A quantum Hall bilayer at total filling 1 of bilayer graphene's N = 2 Landau level, with Yukawa repulsion

Spin-polarized electrons, half in each of two infinite planes, are confined to bilayer graphene's N = 2 Landau level, at total filling ν = 1, with no tunnelling. Lengths are in magnetic lengths ℓ, and energies in e²/ℓ. The pair potential is v(r) = exp(−0.2r)/r, with transform v̂(k) = 2π/√(k² + 0.04). The level's form factor is F = 1 − (1/2)x + (1/16)x², with x = k². Between the layers it is v_o = v(√(r² + d²)), for separations d = 0.2, 1 and 2. We bound ε, the least interaction energy per particle less the uniform mean field, in this projected model.

Bounds are rounded outwards: lower ones and their terms down, and upper ones (the trial states' energies) up. Gaps and percentages come from the printed numbers.

A particle has on average aₘ ≥ 0 partners of relative angular momentum m in its own layer, and bₘ ≥ 0 in the other. The guiding centres Rⱼ have three nonnegative structure factors s = ⟨|Σⱼσⱼ exp(ik·Rⱼ)|²⟩/N, averaged over angles. In s₊, σ = 1 and the mean density's peak is removed; in s₋, σ = ±1 by layer; and in sₓ, σ flips the layer. With [f] = ∫s f exp(−x/2) dx, x = k² and Laguerre's Lₘ(x),

aₘ = 1 − 2(−1)ᵐ + ([Lₘ]₊ + [Lₘ]₋)/2, bₘ = 1 + ([Lₘ]₊ − [Lₘ]₋)/2, [Lₘ]ₓ = (−1)ᵐ(2 − bₘ).

The last relation holds because swapping a pair's labels is, by the statistics, swapping its positions. Likewise aₘ = 0 for even m. With U_± = F²(v̂ ± v̂_o)/(8π), ε = ε₀ + ([U₊]₊ + [U₋]₋)/2, where ε₀ = −½∫(U₊ + U₋) exp(−x/2) dx = −0.29306, rounded down. Since s ≥ 0, any W ≤ U has [W] ≤ [U], and any Y ≥ 0 has [Y] ≥ 0. A certificate is a W whose moment the constraints bound from below. Interval arithmetic proves each inequality for all x > 0.

d = 0.2.
W₊ = −0.001345L₀ − 0.00008L₁ + 0.00144L₂ + 0.000035L₃ + 0.001695L₄ − 0.00001L₅ + 0.001025L₆ + 0.00032L₇ = 0.00308 − 0.018025x + 0.03371x²/2 − 0.038415x³/6 + 0.02822x⁴/24 − 0.01286x⁵/120 + 0.003265x⁶/720 − 0.00032x⁷/5040 ≤ U₊
W₋ = −0.001265L₀ + 0.00008L₁ + 0.00149L₂ − 0.000035L₃ + 0.001725L₄ + 0.00001L₅ + 0.000645L₆ + 0.00034L₇ = 0.00299 − 0.016155x + 0.02865x²/2 − 0.031765x³/6 + 0.02335x⁴/24 − 0.01102x⁵/120 + 0.003025x⁶/720 − 0.00034x⁷/5040 ≤ U₋
Y = 0.00008L₀ − 0.00016L₁ + 0.00005L₂ + 0.00007L₃ + 0.00003L₄ − 0.00002L₅ − 0.00002L₆ − 0.00002L₇ = 0.00001 + 0.00009x − 0.00048x²/2 + 0.00111x³/6 − 0.00107x⁴/24 + 0.00056x⁵/120 − 0.00016x⁶/720 + 0.00002x⁷/5040 ≥ 0

x | 0.5 | 0.9 | 2 | 3.5 | 5.5 | 9.3 | 15 | 23.4
U₊ | 0.3716 | 0.1696 | 0.0192 | 0.0001 | 0.0034 | 0.3890 | 5.384 | 39.42
W₊ | −0.0024 | −0.0034 | −0.0011 | 0.00005 | 0.0011 | 0.0356 | 0.8686 | 28.01
U₋ | 0.0273 | 0.0164 | 0.0027 | 0.00001 | 0.0008 | 0.1153 | 1.989 | 17.72
W₋ | −0.0021 | −0.0032 | −0.0015 | −4×10⁻⁶ | 0.0008 | 0.0349 | 0.9642 | 17.64
Y | 0.00002 | 5×10⁻⁶ | 0.0001 | 0.0007 | 0.0012 | 0.0001 | 0.0052 | 0.3767

So [W₊]₊ + [W₋]₋ − [Y]ₓ = 0.00896 − 0.00616ν + 0.00036b₆ + 0.00066a₇, and ε ≥ −0.29306 + 0.00140 = −0.29166.

d = 1.
W₊ = −0.0018L₀ + 0.0021L₂ + 0.00245L₄ + 0.00115L₆ + 0.0006L₇ = 0.0045 − 0.0251x + 0.04665x²/2 − 0.0538x³/6 + 0.0407x⁴/24 − 0.0195x⁵/120 + 0.00535x⁶/720 − 0.0006x⁷/5040 ≤ U₊
W₋ = W₊ ≤ U₋

x | 0.5 | 1 | 2 | 3.4 | 5.3 | 9.1 | 15 | 24
U₊ | 0.2951 | 0.1055 | 0.0136 | 0.0001 | 0.0013 | 0.2292 | 3.763 | 32.10
W₊ | −0.0032 | −0.0047 | −0.0017 | 0.00001 | 0.0010 | 0.0437 | 1.365 | 31.59
U₋ | 0.1038 | 0.0496 | 0.0083 | 0.0001 | 0.0011 | 0.2079 | 3.611 | 31.63

So [W₊]₊ + [W₋]₋ = 0.0132 − 0.009ν + 0.0012a₇, and ε ≥ −0.2931 + 0.0021 = −0.2910.

d = 2.
W₊ = −0.00175L₀ + 0.0021L₂ + 0.00245L₄ + 0.00115L₆ + 0.0006L₇ = 0.00455 − 0.0251x + 0.04665x²/2 − 0.0538x³/6 + 0.0407x⁴/24 − 0.0195x⁵/120 + 0.00535x⁶/720 − 0.0006x⁷/5040 ≤ U₊
W₋ = W₊ ≤ U₋

x | 0.5 | 0.9 | 2 | 3.4 | 5.2 | 5.3 | 6.5 | 10
U₊ | 0.2453 | 0.1064 | 0.0116 | 0.0001 | 0.0009 | 0.0012 | 0.0150 | 0.4001
W₊ | −0.0032 | −0.0047 | −0.0017 | 0.0001 | 0.0007 | 0.0010 | 0.0082 | 0.0678
U₋ | 0.1536 | 0.0796 | 0.0103 | 0.0001 | 0.0009 | 0.0012 | 0.0148 | 0.3987

So [W₊]₊ + [W₋]₋ = 0.0134 − 0.0091ν + 0.0012a₇, and ε ≥ −0.2931 + 0.0021 = −0.2910.

Upper bounds come from Hartree–Fock states. In a coherent one every electron is in the layers' even superposition, and in a staggered one each layer has its own shifted copy of the pattern.

State | d = 0.2 | d = 1 | d = 2
coherent uniform occupation | −0.2719 | −0.225 | −0.195
staggered stripes | −0.2430 (period 15.1) | −0.236 (period 4.4) | −0.235 (period 4.3)
staggered triangular Wigner crystal | −0.2437 | −0.243 | −0.243
staggered square Wigner crystal | −0.2438 | −0.243 | −0.243
staggered square crystal of 2-particle bubbles | −0.2415 | −0.237 | −0.235

Optimized lower bounds follow, first from the pair constraints up to a given m, and last with one group of them left out.

Constraints | d = 0.2 | d = 1 | d = 2 | Time
s ≥ 0 alone | −0.2931 | −0.294 | −0.294 | –
m ≤ 1 | −0.2931 | −0.294 | −0.294 | 0.05 s
m ≤ 3 | −0.2931 | −0.294 | −0.294 | 0.07 s
m ≤ 5 | −0.2931 | −0.294 | −0.294 | 0.1 s
m ≤ 7 | −0.2917 | −0.291 | −0.291 | 0.2 s
m ≤ 11 | −0.2916 | −0.291 | −0.291 | 0.3 s
m ≤ 15 | −0.2916 | −0.291 | −0.291 | 0.5 s
m ≤ 19 | −0.2916 | −0.291 | −0.291 | 0.6 s
m ≤ 19 without the statistics' zeros | −0.2917 | −0.291 | −0.291 | –
m ≤ 18 without aₘ ≥ 0 | −0.2916 | −0.291 | −0.291 | –
m ≤ 19 without bₘ ≥ 0 | −0.2917 | −0.291 | −0.291 | –
m ≤ 19 without sₓ ≥ 0 | −0.2917 | −0.291 | −0.291 | –

With gaps relative to the best trial energy:
At d = 0.2, −0.2916 ≤ ε ≤ −0.2719 (7.2%).
At d = 1, −0.291 ≤ ε ≤ −0.243 (20%), so the coherent uniform state (Halperin's 111) isn't the ground state.
At d = 2, −0.291 ≤ ε ≤ −0.243 (20%), so the coherent uniform state (Halperin's 111) isn't the ground state.

The first amplitudes at the relaxations' optima are uncertified, and 0 means under 0.0005.

m | 0 | 1 | 2 | 3 | 4 | 5 | 6 | 7
pseudopotential Vₘ in a layer | 0.453 | 0.321 | 0.242 | 0.165 | 0.143 | 0.107 | 0.0874 | 0.0737
d = 0.2, Vₘ across | 0.409 | 0.296 | 0.225 | 0.163 | 0.135 | 0.106 | 0.0870 | 0.0735
d = 0.2, aₘ | 0 | 0.17 | 0 | 4.63 | 0 | 1.58 | 0 | 0.01
d = 0.2, bₘ | 0.71 | 2.05 | 0.08 | 0.58 | 1.09 | 2.30 | 0 | 1.67
d = 1, Vₘ across | 0.278 | 0.216 | 0.172 | 0.138 | 0.114 | 0.0947 | 0.0803 | 0.0691
d = 1, aₘ | 0 | 0.17 | 0 | 4.69 | 0 | 1.37 | 0 | 0
d = 1, bₘ | 0.81 | 1.87 | 0.02 | 0.58 | 1.33 | 2.39 | 0.30 | 1.63
d = 2, Vₘ across | 0.179 | 0.148 | 0.123 | 0.104 | 0.0892 | 0.0771 | 0.0673 | 0.0592
d = 2, aₘ | 0 | 0.17 | 0 | 4.70 | 0 | 1.36 | 0 | 0
d = 2, bₘ | 0.68 | 2.19 | 0.002 | 0.31 | 1.32 | 1.95 | 1.19 | 1.02